The vertical singlet–triplet gap of HSB, by partitioning

HSB lies in the yz plane, with z pointing from S to B and H on the +y side. It has S–H = 1.36 Å, S–B = 1.81 Å and ∠HSB = 87°. Ĥ is the Coulomb Hamiltonian of 8 electrons (14 more are frozen) in 8 orbitals: 7a′² 8a′² 2a″² 9a′² of Hartree–Fock (RHF) in cc-pVDZ, and the 4 virtual combinations closest to the STO-3G space. Its rounded integrals define a finite-basis problem, not the continuum one. Energies are in mEh, with totals counted from E(RHF) = −422.717 Eh. The Fock levels are 7a′ −614 (47% on S), 8a′ −550 (73% on S), 2a″ −423 (89% on S), 9a′ −348 (82% on B), 10a′ 171 (94% on B), 3a″ 188 (89% on B), 11a′ 353 (50% on S) and 12a′ 479 (53% on B). Percentages are uncertified weights of orbitals on atoms and, below, of vectors in excitations i → a of the RHF determinant (only the largest are listed). The active orbitals are then relaxed to minimize the mean energy of the two states below (CASSCF), and keep their names.

Bound G = E(triplet) − E(singlet) between the lowest states of each spin in these orbitals (labels in Cs), from growing sets of perturbatively selected configurations. Bounds are rounded outwards. Widths are taken from the printed bounds; other table entries, intermediate steps and diagnostics use unrounded values.

As an exception, the bounds on G come from the printed bounds on the two energies. The Ritz bound U is rounded up.

Each set starts from the heaviest configuration in its spin's lowest state, as found by an untimed diagonalization. The kept configurations give a Ritz bound U, with residual r. Replacing Ĥ's block among the others by anything smaller gives a lower bound, as a small Schur complement. Two choices are a flat floor q, and a scaled diagonal U + κ(D − U), with D each configuration's mean energy. The best q and κ are found from that whole block, and proved by Cholesky factorizations. For small r, the scaled bound is usually about U − e₂/κ, where e₂ = Σr²/(D − U) is the second-order correction.

The singlet (924 ¹A′ states) starts from RHF's occupations. Its largest second-order terms are 10.1 (9a′² → 10a′²), 7.29 (8a′ 2a″ → 3a″ 12a′) and 6.78 (8a′² → 11a′²). With a residual norm of 291.69 and q = 88, the flat bound is 45.30 − √(42.70² + 291.69²) > −249.6.
kept | ms | U | ‖r‖ | q | flat bound | e₂ | κ | scaled bound | state that limits κ
1 | 270 | 2.6 | 292 | 88 | −249.6 | 86.3 | 0.36 | −157.0 | 86% 9a′ → 10a′
6 | 260 | −25.6 | 234 | 88 | −213.3 | 49.5 | 0.42 | −123.6 | 83% 9a′ → 10a′
21 | 260 | −50.2 | 164 | 90 | −166.6 | 21.2 | 0.47 | −93.4 | 81% 9a′ → 10a′
69 | 260 | −67.9 | 88.6 | 96 | −149.9 | 4.75 | 0.53 | −78.2 | 83% 9a′ → 10a′
180 | 410 | −71.5 | 49.1 | 411 | −77.7 | 1.23 | 0.68 | −73.6 | 18% 2a″² → 10a′²
416 | 580 | −72.58 | 21.4 | 439 | −73.60 | 0.206 | 0.76 | −72.87 | 33% 2a″² 9a′ → 10a′² 11a′
With 180 kept, the scaled bound is 0.81 under the uncertified −72.790, and the flat one 4.9. Plain U − e₂ is no bound: with 21 kept it gives −71.4, above that −72.790.

The triplet (1176 ³A′ states) starts from 9a′ → 10a′. Its largest second-order terms are 7.41 (8a′ 2a″ 9a′ → 10a′ 3a″ 12a′), 6.79 (8a′² 9a′ → 10a′ 11a′²) and 6.46 (2a″² 9a′ → 10a′ 3a″²). With a residual norm of 281.17 and q = 235, the flat bound is 141.15 − √(93.85² + 281.17²) ≈ −155.3.
kept | ms | U | ‖r‖ | q | flat bound | e₂ | κ | scaled bound | state that limits κ
1 | 740 | 47.3 | 281 | 235 | −155.3 | 82.5 | 0.42 | −93.5 | 39% 9a′ → 11a′
6 | 590 | 22.1 | 241 | 298 | −119.3 | 50.1 | 0.53 | −61.9 | 22% 8a′ 9a′ → 10a′ 11a′
24 | 530 | 12.2 | 207 | 298 | −98.1 | 36.7 | 0.54 | −50.3 | 23% 8a′ 9a′ → 10a′ 11a′
82 | 510 | −11.5 | 121 | 301 | −58.2 | 11.2 | 0.59 | −30.7 | 35% 8a′ 9a′ → 10a′ 11a′
220 | 600 | −21.0 | 61.8 | 314 | −35.2 | 2.00 | 0.70 | −24.1 | 62% 2a″ → 3a″
530 | 1100 | −22.63 | 26.8 | 327 | −25.01 | 0.358 | 0.75 | −23.13 | 74% 2a″ → 3a″
With 220 kept, the scaled bound is 1.1 under the uncertified −22.992, and the flat one 12. Plain U − e₂ is no bound: with 82 kept it gives −22.7, above that −22.992. Ignoring the signs outside the kept 220, as Gershgorin's discs do, would cut κ from 0.70 to −0.07.

Factorizations show that no other symmetry of either spin in this space falls below its bound. Row by row, with the better lower bound, G lies in [−96.1, 204.3], [−36.3, 145.7], [−0.1, 105.6], [37.2, 66.7], [47.4, 52.6] and [49.45, 50.24]. The last is [1.345, 1.368] eV, with a width of 1.6% of the uncertified |G| = 49.80 mEh. In this space the singlet is lower, as row 4 is the first to show.

Varying ∠HSB, with new orbitals and about 45% kept:
∠HSB | singlet | energy | triplet | energy | G
87° | ¹A′, 91% RHF's occupations | [−72.87, −72.58] | ³A′, 92% 9a′ → 10a′ | [−23.13, −22.63] | [49.45, 50.24]
110° | ¹A′, 91% RHF's occupations | [−66.46, −66.14] | ³A′, 92% 9a′ → 10a′ | [−23.61, −23.03] | [42.53, 43.43]
130° | ¹A′, 91% RHF's occupations | [−53.66, −53.24] | ³A′, 90% 9a′ → 10a′ | [−3.01, −2.15] | [50.23, 51.51]
150° | ¹A′, 90% RHF's occupations | [−39.54, −38.84] | ³A′, 86% 9a′ → 10a′ | [32.4, 33.8] | [71.24, 73.34]

So G is lower at 110° than at any other value shown.